A donor in a parabolic well and a perpendicular magnetic field

The confinement has ω_z = 0.25, and B = 0.5 lies along z. In effective atomic units and without spin, H = ½(p + A)² + 0.03125z² − 1/r, with A = (−0.25y, 0.25x, 0). Enclose E, the lowest level with L_z = m = −3 and odd parity under z → −z, in the 3D continuum.

Bounds, including intermediate ones, are rounded outwards (lower ones down, upper ones up), and each ε up to which W ≥ 0 is proved is rounded down. Gaps and percentages come from the printed numbers.

In this sector H = H₀ − 1/r with H₀ = ½p² + 0.03125ρ² + 0.03125z² − 0.75, where ρ² = x² + y². Its transverse frequency is 0.25. Its spectrum in the sector starts at E₀ = 4·0.25 + 1.5·0.25 − 0.75 = 0.625.

Dropping the harmonic terms leaves the Coulomb level n = 5, so E ≥ −1/50 − 0.75. By the diamagnetic inequality in the half-space z > 0, 0.245(p + A)² − 1/r ≥ −0.125/0.49. The rest of H is at least 0.3953, so E ≥ 0.1401. The tangent 0.03125ρ² ≥ 0.7321 − 4.28875/ρ² turns |m| = 3 into 0.65 and n into 2.65, so dropping the well in z, E ≥ −0.0891. Giving 0.08p² to the attraction puts its level n = 5 at −0.02/0.16. Then H₀ − 0.08p² starts at 1.375·√0.84 − 0.75 ≥ 0.5102. Together, E ≥ 0.3852. From above, the trial function r⁴ e^(−λr) with nℓ = 5g has ⟨H⟩ = 0.5λ² − 0.2λ − 0.75 + (33/32)/λ², and λ = 1.3 gives E ≤ 0.4453.

To prove E ≥ ε, show that H − ε has no negative eigenvalue. For a share t of the kinetic energy, write H − ε = [t(p² + λ²)/2 − 1/r] + W. The bracket is diagonal in the Sturmians, which are Coulomb functions with the common exponent λ and ⟨1/r⟩ = 1. Its entries are tλn − 1, with n = radial nodes + ℓ + 1, so only the first few are negative. If W ≥ 0, then W ≥ WP(PWP)⁻¹PW for any projector P (Aronszajn), and with P on a few Sturmians that leaves a finite matrix. For one function φ, with w = ⟨s, Wφ⟩ on each Sturmian s, the determinant changes sign, so that one negative eigenvalue is lifted, if ⟨φ, Wφ⟩ + Σw²/(tλn − 1) < 0. Sturmians left out of a table have w = 0.

Take t = 0.151, λ = 1.3 and ε = 0.3893. Then H₀ − 0.0755p² starts at 1.375·√0.849 − 0.75 ≥ 0.51694. That is at least ε + tλ²/2 = 0.516895, so W ≥ 0. For the single Sturmian φ with nℓ = 5g,
  Wφ = [5.5185/r − 1.9843 + 0.03125ρ² + 0.03125z²]φ.
The table has each operator's element between s and φ at λ = 1. By scaling, w is their sum with the weights −1.9843/1.3 ≈ −1.5264, 0.03125/1.3³ ≈ 0.014224 and 0.03125/1.3³ ≈ 0.014224, plus 5.5185 for s = φ.
s (nℓ) | overlap | ρ² | z² | w | tλn − 1 | w²/(tλn − 1)
5g | 5 | 120 | 45 | 0.2335 | −0.0185 | −2.947
6g | −√10/2 | −36√10 | −27√10/2 | 0.1869 | 0.1778 | 0.1965
7g | 0 | 72√55/11 | 27√55/11 | 0.9494 | 0.3741 | 2.409
7i | 0 | −42√110/11 | 42√110/11 | 0 | 0.3741 | 0
8g | 0 | −12√55/11 | −9√55/22 | −0.1582 | 0.5704 | 0.04388
8i | 0 | 6√385/11 | −6√385/11 | 0 | 0.5704 | 0
The last column and ⟨φ, Wφ⟩ = 0.2335 add up to −0.064 < 0. That lifts the bracket's only negative entry, so E ≥ 0.3893.

Now P takes all Sturmians with n ≤ N. The upper bound is Rayleigh–Ritz's in the same shells, with its own λ, and both are checked in interval arithmetic.
N | functions | λ | t | lower | upper | gap/binding | seconds, given λ
5 | 1 | 1.4 | 0.139 | 0.3895 | 0.446 | 0.24 | 0.01
6 | 2 | 1.7 | 0.1093 | 0.3897 | 0.404 | 0.061 | 0.01
7 | 4 | 1.4 | 0.1387 | 0.39012 | 0.3947 | 0.020 | 0.02
9 | 9 | 1.4 | 0.1387 | 0.390159 | 0.39073 | 0.0024 | 0.01
11 | 16 | 2 | 0.08686 | 0.390188 | 0.390260 | 3.1e-4 | 0.02
14 | 30 | 2 | 0.08686 | 0.3901959 | 0.39020057 | 2.0e-5 | 0.02
18 | 56 | 2.5 | 0.061 | 0.390200112 | 0.390200135 | 9.8e-8 | 0.02
The binding energy obeys 0.234799865 ≤ E₀ − E ≤ 0.234799888, and relative gaps use its lower end. The earlier lower bounds fall short of the best upper one by 494% (free atom), 107% (diamagnetic inequality), 204% (tangent), 2.1% (shared kinetic energy) and 0.38% (one-function projection). For a host like InP (mass 0.08, permittivity 12.5) the energy unit is 13.9 meV, so this level lies about 3.26 meV below E₀ at 4.81 T.

The best Ritz function has ℓ = 4 alone (uncertified). Without the higher angular momenta, N = 14 gives 0.3901959 ≤ E ≤ 0.39020057.

At N = 14 and λ = 2, a small t leaves more Sturmians with tλn < 1, and a large t makes W ≥ 0 fail sooner:
t | 1/(tλ) | W ≥ 0 is proved up to ε = | lower
0.009 | 55.6 | 0.6007 | none found
0.02 | 25.0 | 0.5711 | none found
0.05 | 10.0 | 0.4901 | 0.390156
0.08686 | 5.76 | 0.3902 | 0.3901959
0.17 | 2.94 | 0.1626 | 0.162

The best Ritz function's moments (uncertified), with the first trial's in brackets, are ⟨1/r⟩ ≈ 0.241 (0.260), ⟨ρ²⟩ ≈ 14.7 (14.2) and ⟨z²⟩ ≈ 5.50 (5.33).

Other levels, bounded the same way:
sector | level | lower | upper | level − E ≥ | ≤
m = 0, even in z | 1 | −0.42271 | −0.42270 | −0.81292 | −0.81290
m = 0, odd in z | 1 | 0.20666 | 0.20667 | −0.18355 | −0.18353
m = −1, even in z | 1 | −0.04334 | −0.04333 | −0.43355 | −0.43353

Varying B:
B | E₀ | binding at least | at most
0.175 | 0.4625 | 0.15806 | 0.15807
0.35 | 0.55 | 0.20625 | 0.20627
0.5 | 0.625 | 0.23479 | 0.23480
0.7 | 0.725 | 0.26375 | 0.26377